²³Ne in the p1/2–s1/2–d5/2 shell model with pairing and quadrupole forces

²³Ne is modelled as four protons and seven neutrons outside an inert ¹²C core, in the finite basis of the orbits 0p1/2, 1s1/2 and 0d5/2 at ε = 0, 3.1 and 3.9 MeV. They interact only through isovector pairing of time-reversed states, with G = 1 MeV (so that a J = 0 pair in one orbit gains (j + ½)G), and the force −0.4 MeV·(r₁r₂/b²)² P₂(cos θ₁₂) between distinct nucleons, for oscillator orbitals of length b. Bound the ground-state energy E, the lowest of 3,147 levels.

Bounds are rounded outwards (lower ones down, upper ones up). Gaps come from the printed numbers, and each set of other percentages is rounded to sum to 100%, counting any unlisted rest.

Diagonal elements of the interaction V, in MeV:
p1/2–p1/2, J = 0, 1: −1.00, 0
p1/2–s1/2, J = 0, 1: 0, 0 (T = 0) and 0, 0 (T = 1)
p1/2–d5/2, J = 2, 3: 0, 0 (T = 0) and 0, 0 (T = 1)
s1/2–s1/2, J = 0, 1: −1.00, 0
s1/2–d5/2, J = 2, 3: 0.16, −0.80 (T = 0) and −0.16, 0.80 (T = 1)
d5/2–d5/2, J = 0…5: −4.12, −0.74, −0.11, 0.46, 0.56, −0.40
Between J = 0 pairs in p1/2, s1/2, d5/2, V ≈ [−1.00, −1.00, −1.73; −1.00, −1.00, −3.12; −1.73, −3.12, −4.12].

Average over all determinants of protons (p1/2)² (s1/2)², neutrons (p1/2)² (s1/2)² (d5/2)³. Pair counts times means of the unrounded V, isospin 0 then 1, are 3·0 + 3·(−1.000) for p1/2–p1/2, 3·0 + 3·(−1.000) for s1/2–s1/2, 3·(−0.400) + 9·0.400 for s1/2–d5/2 and 3·0.024 for d5/2–d5/2, with a mean of 0 for the other 28 pairs. With Σε = 24.1, this centroid gives E ≤ 20.58.

H is the sum over 55 pairs of V + (ε₁ + ε₂)/10, whose lowest eigenvalues, with their (J, T), are at least −6.096 (0⁺, 1), −0.783 (3⁺, 0), −0.658 (1⁺, 0) and −0.220 (0⁺, 1). So E ≥ 55·(−6.096) ≥ −335.28. By Sasaki's bound one pair state holds at most (11 − 1)/2 = 5 pairs, so filling the multiplets gives E ≥ 15·(−6.096) + 35·(−0.783) + 5·(−0.658) ≥ −122.14.

Minimizing ⟨H⟩ over two-body density matrices that obey necessary conditions gives a lower bound. Coupled to good angular momentum, the matrix has 30 entries, with ⟨T²⟩ ≥ 15/4. D, Q and G require ⟨O†O⟩ ≥ 0 for O = aa, a†a† and a†a, and T1 and T2 require ⟨O†O + OO†⟩ ≥ 0 for a†a†a† and a†a†a, in blocks labelled by the rank, parity and isospin of O. Where a row's optimum clearly violates a block not yet imposed, one is named. The last row gives up isospin averaging, to fix exactly Z = 4 valence protons.
conditions | blocks, largest size | E ≥ | gap | violated eigenvalue | time
D | 16, 3 | −335.23 | 3444% | G(1⁺, 0): −6.0 | 20 ms
DQ | 32, 3 | −214.44 | 2241% | G(1⁺, 0): −3.5 | 40 ms
DG | 36, 3 | −0.65 | 111% | Q(1⁺, 0): −0.043 | 40 ms
DQG | 52, 3 | −0.54 | 110% | T1(1/2⁺, 1/2): −0.23 | 60 ms
+T1 | 75, 8 | 3.13 | 74% | T2(1/2⁻, 1/2): −0.11 | 90 ms
+T2 | 102, 24 | 5.87 | 47% | – | 0.2 s
+sharp Z | 110, 48 | 6.47 | 41% | – | 1 s
From above, Hartree–Fock (0.2 s) gives 16.21 and diagonalization in the better parity sector (1,568 states, 0.1 s) gives 10.54. So 6.47 ≤ E ≤ 10.54 MeV, with the lower bound from the +sharp Z row, whose own certificate isn't printed. Gaps to that upper bound are shares of 10.04 MeV, the trial state's gain below the centroid.

In the trial state, the DQG certificate's squares make up its gap of 11.08 MeV (G 84%, D 14%, Q 2%). Of its 20 G blocks, these matter most. Listed, from unrounded values, are the lowest eigenvalue at the DQ optimum, the MeV lost if the block is dropped, its squares' value in the trial state, and the main transitions in its leading square.
block | eigenvalue | loss | value | transitions
(3⁺, 0) | −3.50 | 10 | 1.50 | 41% d5/2→s1/2, 34% s1/2→d5/2, 25% d5/2→d5/2
(1⁺, 0) | −3.50 | 9.0 | 1.07 | 98% d5/2→d5/2
(1⁺, 1) | −0.83 | 1.6 | 1.94 | 71% d5/2→d5/2, 29% s1/2→s1/2
(3⁺, 1) | −0.83 | 1.6 | 3.52 | 40% d5/2→s1/2, 34% s1/2→d5/2, 26% d5/2→d5/2
(2⁺, 0) | −3.50 | 1.4 | 0.30 | 53% d5/2→s1/2, 47% s1/2→d5/2
(3⁻, 0) | −2.46 | 1.2 | 0.24 | 86% d5/2→p1/2, 14% p1/2→d5/2
(1⁻, 0) | −2.46 | 0.78 | 0.02 | 93% s1/2→p1/2, 7% p1/2→s1/2
(2⁻, 0) | −2.46 | 0.68 | 0.17 | 86% d5/2→p1/2, 14% p1/2→d5/2

The orbits' occupations (uncertified), and the number of pairs in the fullest J = 0 isotriplet, with I the total spin:
optimum | p1/2 | s1/2 | d5/2 | pairs | ⟨I²⟩
DQ | 3.00 | 2.00 | 6.00 | 36.17 | −383.3
DQG | 3.33 | 2.05 | 5.62 | 3.49 | 0.0
+T1 | 3.35 | 2.11 | 5.54 | 3.45 | 0.0
+T2 | 3.59 | 2.43 | 4.98 | 3.18 | 0.2
Hartree–Fock | 4.00 | 2.25 | 4.75 | 3.00 | 14.1
diagonalization | 3.79 | 2.18 | 5.02 | 3.05 | 8.8
The +T2 optimum is still no state, as an odd number of nucleons has ⟨I²⟩ ≥ 3/4.

Neighbouring nuclei, with the same H, have these two lower bounds and upper bound:
nucleus | DQG | +T2, proton number fixed exactly | E ≤
²¹Ne | −7.58 | −2.74 | 1.30
²²Ne | −4.82 | 1.26 | 1.54
²³Ne | −0.54 | 6.47 | 10.54
²⁴Ne | 6.07 | 12.92 | 13.35
²⁵Ne | 17.16 | 24.03 | 24.87
Removing a neutron from ²³Ne changes E by −9.28 to −4.93 MeV. E(²²Ne) + E(²⁴Ne) − 2E(²³Ne) is between −6.90 and 1.95, which leaves its sign open.